Weighted cluster bounds for the Hubbard model on a chain with triangles and five sites per cell at n = 1

Spin-½ electrons move on an infinite one-dimensional lattice with sites A, B, C, D and E in each cell. Each cell's bonds, with the far end's cell offset in brackets, are of three types:
  α: A–B, A–C, B–E, C–E
  β: A–E
  γ: D–E, A–D(1)
Coordination numbers are 4 for A and E, and 2 for B, C and D.

  H = −Σ_bonds t T_ij + Σ_sites U d_i,

with T_ij = Σ_σ (c†_iσ c_jσ + h.c.), n_i = n_i↑ + n_i↓ and d_i = n_i↑ n_i↓. Here t = 1 and U = 4. There is n = 1 electron per site, and e is the ground-state energy per site. How well do clusters of 2 to 8 sites, and stars, bound e from below?

Bounds are rounded outwards (lower ones down, upper ones up), and levels are rounded down unless marked “about”. Unless stated otherwise, gaps and percentages come from the printed numbers.

Single bonds. Sharing each site's terms equally among its bonds writes H − μ Σ n_i, with μ = 2, as a sum of two-site operators h.
  α, 4 per cell (1 = A, 2 = B): h = −T_12 + d_1 + 2 d_2 − 0.5 n_1 − n_2. With N = 0 to 4 electrons the lowest levels are 0, −0.75 − 0.25√17 ≥ −1.7808, −0.75 − 0.25√73 ≥ −2.8861, −0.75 − 0.25√17 ≥ −1.7808 and 0.
  β, 1 per cell (1 = A, 2 = E): h = −T_12 + (d_1 + d_2) − 0.5(n_1 + n_2). The levels are 0, −1.5, −0.5 − 0.5√17 ≥ −2.5616, −1.5 and 0.
  γ, 2 per cell (1 = D, 2 = E): h = −T_12 + 2 d_1 + d_2 − n_1 − 0.5 n_2. The levels are 0, −0.75 − 0.25√17 ≥ −1.7808, −0.75 − 0.25√73 ≥ −2.8861, −0.75 − 0.25√17 ≥ −1.7808 and 0.
A cell has ⟨Σ n_i⟩ = 5, so e ≥ [4 × (−2.8861) − 2.5616 + 2 × (−2.8861) + 2 × 5]/5 ≥ −1.9757.

Stars. Give each site its own terms, with μ = 2, and half of each of its bonds. Its neighbours then enter through a single orbital 2, with hopping ½√(Σt²).
  A and E: Σt² = 4 × 1², so h = −T_12 + 4 d_1 − 2 n_1, with lowest levels 0, −1 − √2 ≥ −2.4143, −1 − √5 ≥ −3.2361, −1 − √2 ≥ −2.4143 and 0 for N = 0 to 4.
  B and C: Σt² = 2 × 1², so h = −√0.5 T_12 + 4 d_1 − 2 n_1, with lowest levels 0, −1 − 0.5√6 ≥ −2.2248, −1 − √3 ≥ −2.7321, −1 − 0.5√6 ≥ −2.2248 and 0 for N = 0 to 4.
  D: Σt² = 2 × 1², so h = −√0.5 T_12 + 4 d_1 − 2 n_1, with lowest levels 0, −1 − 0.5√6 ≥ −2.2248, −1 − √3 ≥ −2.7321, −1 − 0.5√6 ≥ −2.2248 and 0 for N = 0 to 4.
So e ≥ [2 × (−3.2361) + 2 × (−2.7321) − 2.7321 + 2 × 5]/5 = −0.9337.

Upper bounds come from trial states. Uncorrelated sites, filled at random so as to minimize just the on-site terms, have energy 0. A Hartree–Fock state (local spins up to 0.41, a net spin of 0.10 per site) gives e ≤ −0.5468. Matrix-product states of bond dimension 16, 40 and 100 give e ≤ −0.6172, −0.6267 and −0.6274, the last with Sᶻ = 1/2 per cell. A gap is the distance from a lower bound to −0.6274, relative to the energy 0.6274 gained over the uncorrelated sites.

Anderson's clusters. Averaging a ground state over the lattice's symmetries keeps its energy and gives equivalent terms equal means. The equivalent sites are A ~ E and B ~ C. So if a cluster operator h has the same total coefficient, for each type of term, as one cell of H − μ Σ n_i, then 5e − 5μ = ⟨h⟩, which is at least the lowest level λ of h over all sectors of particle number and Sᶻ. Each bound has its own best μ, and a cluster's means refer to a mixture of the lowest states of h with the right density. Several clusters (I, II, …) may share h, and then their λ add. In equal sharing, each of them counts once for every symmetric copy that it has per cell. The table gives the lower bound on e when each total is shared equally, and when the shares are optimized. Sites are named by position, so B1 is site B of cell 1.
row | sites | shape | bonds | largest sector | equal weights | optimized | gap | seconds
(a) | A0 B0 E0; A0 B0 D1 | triangle; path | 2α 1β; 1α 1γ | 9 | −1.0766 | −1.0038 | 60% | 0.1
(b) | A0 B0 E0; A0 D1 E1 | triangle; path | 2α 1β; 2γ | 9 | −0.9906 | −0.9889 | 58% | <0.1
(c) | A0 B0 D0 E0 | triangle, one dangling site | 2α 1β 1γ | 36 | −1.0582 | −0.9410 | 50% | <0.1
(d) | A0 B0 C0 D0 E0 | two triangles, one dangling site | 4α 1β 1γ | 100 | −0.8618 | −0.7416 | 18% | 0.1
(e) | A0 B0 C0 D0 E0 D1 | two triangles, two dangling sites | 4α 1β 2γ | 400 | −0.7145 | −0.7145 | 14% | 0.2
(f) | A0 B0 C0 D0 E0 D1 E1 | two triangles, three dangling sites | 4α 1β 3γ | 1225 | −0.7239 | −0.6629 | 5.7% | 1
(g) | A0 B0 C0 E0 A1 B1 D1 E1 | three triangles | 6α 2β 2γ | 4900 | −0.7683 | −0.6736 | 7.4% | 11
(h) | A0 A1 B1 C1 D1 E1 D2 E2 | two triangles, four dangling sites | 4α 1β 4γ | 4900 | −0.7378 | −0.6519 | 3.9% | 4
With equal weights (c), (f), (g) and (h) each lose to some smaller cluster. Optimized, (f) with 7 sites beats every equal-weight row. At equal size, optimized (h) beats (g) despite having fewer bonds.

Number the sites as listed, from 1. Row (a) has bonds α 12 23, β 13 in I and α 12, γ 13 in II. Its optimized weights, at μ = 2.5, round to
  h on I = −2.9(T_12 + T_23)/2 − T_13 + 2.47(d_1 + d_3)/2 + 8.21 d_2 − 2.54(n_1 + n_3)/2 − 5.14 n_2.
  h on II = −1.1 T_12 − 2 T_13 + 5.53 d_1 − 0.21 d_2 + 4 d_3 − 2.46 n_1 + 0.14 n_2 − 2.5 n_3.
With 0, 1, 2, … electrons the lowest levels are about 0.00, −6.21, −9.900, −9.906, −9.56, −8.60, −4.68 on I; 0.00, −4.61, −7.608, −7.615, −7.620, −4.93, −0.32 on II. The proved minima give e ≥ [−9.9059 − 7.6204 + 2.5 × 5]/5 ≥ −1.0053. A separate certificate, not shown, has less rounded coefficients, and its own minima over all particle numbers give −1.0038.

Row (c) has bonds α 12 24, β 14, γ 34. Its optimized weights, at μ = 2.27, round to
  h = −1.06 T_12 − 2.94 T_24 − T_14 − 2 T_34 − 0.55 d_1 + 8.55 d_4 + 8 d_2 + 4 d_3 − 0.12 n_1 − 4.42 n_4 − 4.54 n_2 − 2.27 n_3.
The levels are about 0.00, −8.05, −13.81, −15.85, −16.055, −16.046, −14.63, −9.89, −2.70. The proved minimum gives e ≥ [−16.0552 + 2.27 × 5]/5 ≥ −0.9411. A separate certificate with less rounded coefficients gives −0.9410.

Row (d) has bonds α 12 13 25 35, β 15, γ 45. Its optimized weights, at μ = 1.99, round to
  h = −0.82(T_12 + T_13)/2 − 3.18(T_25 + T_35)/2 − T_15 − 2 T_45 − 0.18 d_1 + 8.18 d_5 + 8(d_2 + d_3)/2 + 4 d_4 − 0.1 n_1 − 3.88 n_5 − 3.98(n_2 + n_3)/2 − 1.99 n_4.
The levels are about 0.00, −6.27, −10.57, −12.22, −13.657, −13.658, −13.659, −12.18, −10.47, −6.33, 0.10. The proved minimum gives e ≥ [−13.6595 + 1.99 × 5]/5 = −0.7419. A separate certificate with less rounded coefficients gives −0.7416.

Row (h) has bonds α 23 24 36 46, β 26, γ 15 27 56 78. In its certificate, at μ = 2.4, h is the sum over rows of the coefficient times the average of the operators.
operators | equal share | mean at equal shares (uncertified) | optimized coefficient, rounded
T_ij on γ bonds, total −2:
  T_15, T_78 | 1/2 | 1.39 | −0.47
  T_27, T_56 | 1/2 | 0.46 | −1.53
d_i on A and E, total 8:
  d_1, d_8 | 1/2 | 0.07 | −0.2
  d_2, d_6 | 1/2 | 0.11 | 8.2
n_i on A and E, total −4.8:
  n_1, n_8 | 1/2 | 0.98 | 0.05
  n_2, n_6 | 1/2 | 0.79 | −4.85
The terms that leave no choice add −4(T_23 + T_24 + T_36 + T_46)/4 − T_26 + 8(d_3 + d_4)/2 + 4(d_5 + d_7)/2 − 4.8(n_3 + n_4)/2 − 2.4(n_5 + n_7)/2.
The levels are about 0.00, −5.07, −9.45, −11.38, −13.10, −14.36, −15.13, −15.256, −15.259, −15.263, −15.237, −14.77, −14.05, −12.53, −10.23, −7.29, −4.00. The proved minimum gives e ≥ [−15.2627 + 2.4 × 5]/5 ≥ −0.6526. A separate certificate with less rounded coefficients gives −0.6519. Equal weights let ⟨T_15⟩ exceed ⟨T_27⟩ by 0.93, and the optimum brings both to about 1.06.

Reweighting (h) gains 0.0859, or 78% of its gap at equal weights. By the unrounded bounds of separate runs, reweighting only T_ij gives 19% of that gain, only n_i gives 10% and only d_i gives 3%. Reweighting all but T_ij gives 31%, all but n_i gives 26% and all but d_i gives 25%.

The gap 0.0245 of (h) splits among the terms of H by the difference of their uncertified means:
term | coefficient per site | mean in the bound | in the best trial state | part of the gap
T_ij on α bonds | −0.8 | 0.7446 | 0.7407 | 0.0031
T_ij on β bonds | −0.2 | 0.3680 | 0.3141 | 0.0108
T_ij on γ bonds | −0.4 | 1.0584 | 0.9799 | 0.0314
d_i on A and E | 1.6 | 0.1282 | 0.1278 | −0.0006
d_i on B and C | 1.6 | 0.0651 | 0.0617 | −0.0054
d_i on D | 0.8 | 0.1645 | 0.1459 | −0.0149
These approximate parts add up to 0.0244.

Result: −0.6519 ≤ e ≤ −0.6274, a gap of 3.9%. The lower bound comes from the separate certificate for row (h). The best mean-field energy found, −0.5468, is too high by 0.0806 to 0.1051.